Two strictly correlated electrons in a super-Gaussian dot with a Gaussian core

In the continuous plane, two electrons have a density ρ that is the sum of a part ∝ exp(−r²), holding 1, and a part ∝ exp(−r³/27), holding 1. Pairs at distance d repel with w = exp(−d/2)/d. V is the least mean repulsion of any plan, a joint distribution of the two positions with density ρ.

Bounds on the repulsion are rounded outwards (lower ones down, upper ones up). Gaps come from the printed numbers.

The distance is at most r₁ + r₂, with equality on opposite sides of the centre. Its mean is therefore at most ∫rρ ≈ 1·0.88623 + 1·2.2155 ≈ 3.1017, and as w is falling and convex, V ≥ w(∫rρ) ≥ 0.0683. Convexity also makes it best to match small radii with large ones, since swapping partners brings two distances closer together whenever one pair has both larger radii. With N(r) the mean number within r, the optimal plan has N(r₁) = t and N(r₂) = 2 − t, for t uniform in (0, 1). The two radii meet at r = 1.28.

To bound its energy, cut t into K equal slices. Since w is convex, a pair's mean repulsion in a slice is at least w at its mean distance (Jensen), and at most the chord of w there, drawn across all distances that the positions' ranges allow (w at the least, if they are unbounded). For K = 5, with the chords from unrounded radii:
t | inner radius | outer radius | mean distance | repulsion ≥ | ≤
0 to 0.2 | 0 to 0.440 | 3.09 to ∞ | 0.2884 + 3.697 | 0.0342 | 0.0688
0.2 to 0.4 | 0.440 to 0.654 | 2.45 to 3.09 | 0.5503 + 2.755 | 0.0579 | 0.0620
0.4 to 0.6 | 0.654 to 0.847 | 1.95 to 2.45 | 0.7508 + 2.193 | 0.0779 | 0.0818
0.6 to 0.8 | 0.847 to 1.05 | 1.57 to 1.95 | 0.947 + 1.75 | 0.0962 | 0.1000
0.8 to 1 | 1.05 to 1.28 | 1.28 to 1.57 | 1.160 + 1.416 | 0.1070 | 0.1105

Averaging over the slices, with the last upper bound standing for V in gap/V:
K | V ≥ | V ≤ | gap/V | time
1 | 0.0683 | 0.4128 | 459% | <0.01 s
2 | 0.0731 | 0.1368 | 85% | <0.01 s
5 | 0.07464 | 0.08462 | 13% | 0.01 s
20 | 0.07505 | 0.07591 | 1.1% | 0.04 s
100 | 0.075103 | 0.075168 | 0.087% | 0.2 s
500 | 0.0751067 | 0.0751130 | 0.0084% | 0.7 s

The dual certificate is the Kantorovich potential u, with u′(r) = w′(r + f), where f is the partner's radius, and u(∞) = 0. Then u(r₁) + u(r₂) − w(d) is greatest on the plan, where it equals 0.2513, so V = ∫ρu − 0.2513. Uncertified values:
r | N(r) | f | w(r + f) | u(r) | u(f)
0.095 | 0.010 | 4.673 | 0.0193 | 0.2504 | 0.0202
0.21 | 0.049 | 3.98 | 0.0294 | 0.2484 | 0.0323
0.38 | 0.152 | 3.30 | 0.0432 | 0.2437 | 0.0508
0.55 | 0.298 | 2.7515 | 0.0581 | 0.2370 | 0.0725
0.7 | 0.447 | 2.324 | 0.0729 | 0.2289 | 0.0953
0.85 | 0.603 | 1.948 | 0.0882 | 0.2187 | 0.1209
1 | 0.753 | 1.647 | 0.1006 | 0.2064 | 0.1455
1.2 | 0.936 | 1.363 | 0.1083 | 0.1877 | 0.1720
1.3 | 1.017 | 1.257 | 0.1089 | 0.1780 | 0.1822
1.7 | 1.276 | 0.9704 | 0.0985 | 0.1409 | 0.2089
2.5 | 1.617 | 0.636 | 0.0665 | 0.0852 | 0.2326
3.3 | 1.848 | 0.379 | 0.0432 | 0.0508 | 0.2437